Bottom of the lowest band, from local energies, in a centred rectangular lattice with plane group cm

A particle in the infinite continuum has H = −∇² + V, where

V = 2.5 C₁ + 2.5 C₂ + 1.5 C₃
C₁ = cos x cos y
C₂ = cos x sin y
C₃ = cos 2y

The coordinates are the phases bᵢ·r of the conventional cell's reciprocal basis, so ∇² = ∂x² + 0.5∂y², with energies in units of ħ²b₁²/2m. Reciprocal vectors G = (h, j) have integer entries with h + j even, and |G|² = h² + 0.5j². Bound the least energy E₀, which is measured from V's mean.

Bounds are rounded outwards (lower ones down, upper ones up). Percentages come from the printed numbers.

Term by term V ≥ −(2.5×1 + 2.5×1 + 1.5×1) = −6.5, and subdividing the cell proves V ≥ v = −4.37. To improve on E₀ ≥ −4.37, write H = (∇ + ∇S)†·(∇ + ∇S) + ε, with S real and periodic. Here ε = V + ∇²S − |∇S|² is the local energy of exp(−S). The first term is nonnegative and annihilates exp(−S), so min ε ≤ E₀ ≤ max ε (Barta).

Build S from C₁, C₂ and C₃. Each symmetrized wave C below has −∇²C = tC, so its coefficient in ∇Cᵢ·∇Cⱼ is that in CᵢCⱼ times (tᵢ + tⱼ − t)/2.

wave | t | size at most
C₁ | 1.5 | 1
C₂ | 1.5 | 1
C₃ | 2 | 1
C₄ = sin 2y | 2 | 1
C₅ = cos 2x | 4 | 1
C₆ = cos x cos 3y | 5.5 | 1
C₇ = cos x sin 3y | 5.5 | 1
C₈ = cos 2x cos 2y | 6 | 1
C₉ = cos 2x sin 2y | 6 | 1
C₁₀ = cos 4y | 8 | 1

C₁² = 1/4 + (1/4) C₃ + (1/4) C₅ + (1/4) C₈, so |∇C₁|² = 3/8 + (1/8) C₃ − (1/8) C₅ − (3/8) C₈
C₁C₂ = (1/4) C₄ + (1/4) C₉, so ∇C₁·∇C₂ = (1/8) C₄ − (3/8) C₉
C₁C₃ = (1/2) C₁ + (1/2) C₆, so ∇C₁·∇C₃ = (1/2) C₁ − (1/2) C₆
C₂² = 1/4 − (1/4) C₃ + (1/4) C₅ − (1/4) C₈, so |∇C₂|² = 3/8 − (1/8) C₃ − (1/8) C₅ + (3/8) C₈
C₂C₃ = −(1/2) C₂ + (1/2) C₇, so ∇C₂·∇C₃ = −(1/2) C₂ − (1/2) C₇
C₃² = 1/2 + (1/2) C₁₀, so |∇C₃|² = 1 − C₁₀

For S = s₁C₁ + s₂C₂ + s₃C₃, ε has mean −0.375 s₁² − 0.375 s₂² − s₃², and its terms include C₁ times 2.5 − 1.5 s₁ − s₁s₃, C₂ times 2.5 − 1.5 s₂ + s₂s₃ and C₃ times 1.5 − 2 s₃ − 0.125 s₁² + 0.125 s₂².

The coefficients 5/3, 5/3 and 0.75 would make ∇²S cancel V. Tuned for a term-by-term estimate, S = C₁ + 0.5 C₃ gives
ε = −0.625 + 0.5 C₁ + 2.5 C₂ + 0.375 C₃ + 0.125 C₅ + 0.5 C₆ + 0.375 C₈ + 0.25 C₁₀.
The waves add up to at most 4.625 in size, so E₀ ≥ −5.25, which is no better than v.

Tuned for the true minimum, S = 0.73 C₁ + 0.82 C₂ + 0.37 C₃ gives
ε = −0.5888875 + 1.1349 C₁ + 1.5734 C₂ + 0.7774375 C₃ − 0.14965 C₄ + 0.1506625 C₅ + 0.2701 C₆ + 0.3034 C₇ − 0.0523125 C₈ + 0.44895 C₉ + 0.1369 C₁₀.
At (0, 3π/2), ε ≈ −2.30, and subdivision proves −2.36 ≤ ε ≤ 2.4 everywhere.

Since min ε is concave in S, it can be maximized numerically, and then proved by subdivision. The listed waves join S in order of their terms' sizes in the last ε above. The shortfall is measured from the upper end of −1.94137 ≤ E₀ ≤ −1.94136, which Ritz's method and a Schur complement give in 485 fully symmetric functions (the ground state is positive, so it has that symmetry).

waves in S | rounded coefficients of C₁, C₂, C₃ | E₀ ≥ | relative shortfall | time
C₁, C₂ and C₃ | 0.74, 0.83, 0.37 | −2.351 | 21% | 42 ms
+ C₇, C₉ | 0.89, 1.0, 0.49 | −2.128 | 9.6% | 73 ms
+ C₄, C₅, C₆ | 0.75, 1.2, 0.48 | −2.046 | 5.4% | 92 ms
+ C₈, C₁₀ | 0.73, 1.3, 0.45 | −2.031 | 4.6% | 95 ms
+ 10 more from the previous row's ε | 0.82, 1.5, 0.52 | −1.974 | 1.7% | 0.3 s
+ 20 more from the previous row's ε | 0.91, 1.6, 0.58 | −1.9496 | 0.42% | 2.2 s

Add one wave to C₁, C₂ and C₃ and optimize again, for six of the seven others. C₄ with a rounded coefficient of −0.11 gives E₀ ≥ −2.220 (removing 32% of the shortfall), C₅ with 0.059 gives −2.261 (22%), C₆ with −0.038 gives −2.311 (9.8%), C₇ with 0.059 gives −2.316 (8.5%), C₉ with 0.062 gives −2.194 (38%) and C₁₀ with 0.026 gives −2.232 (29%).

Second-order perturbation theory gives −2.5²×(1/4)/1.5 − 2.5²×(1/4)/1.5 − 1.5²×(1/2)/2 ≈ −2.646, which is provably too low, by about 36% of |E₀|.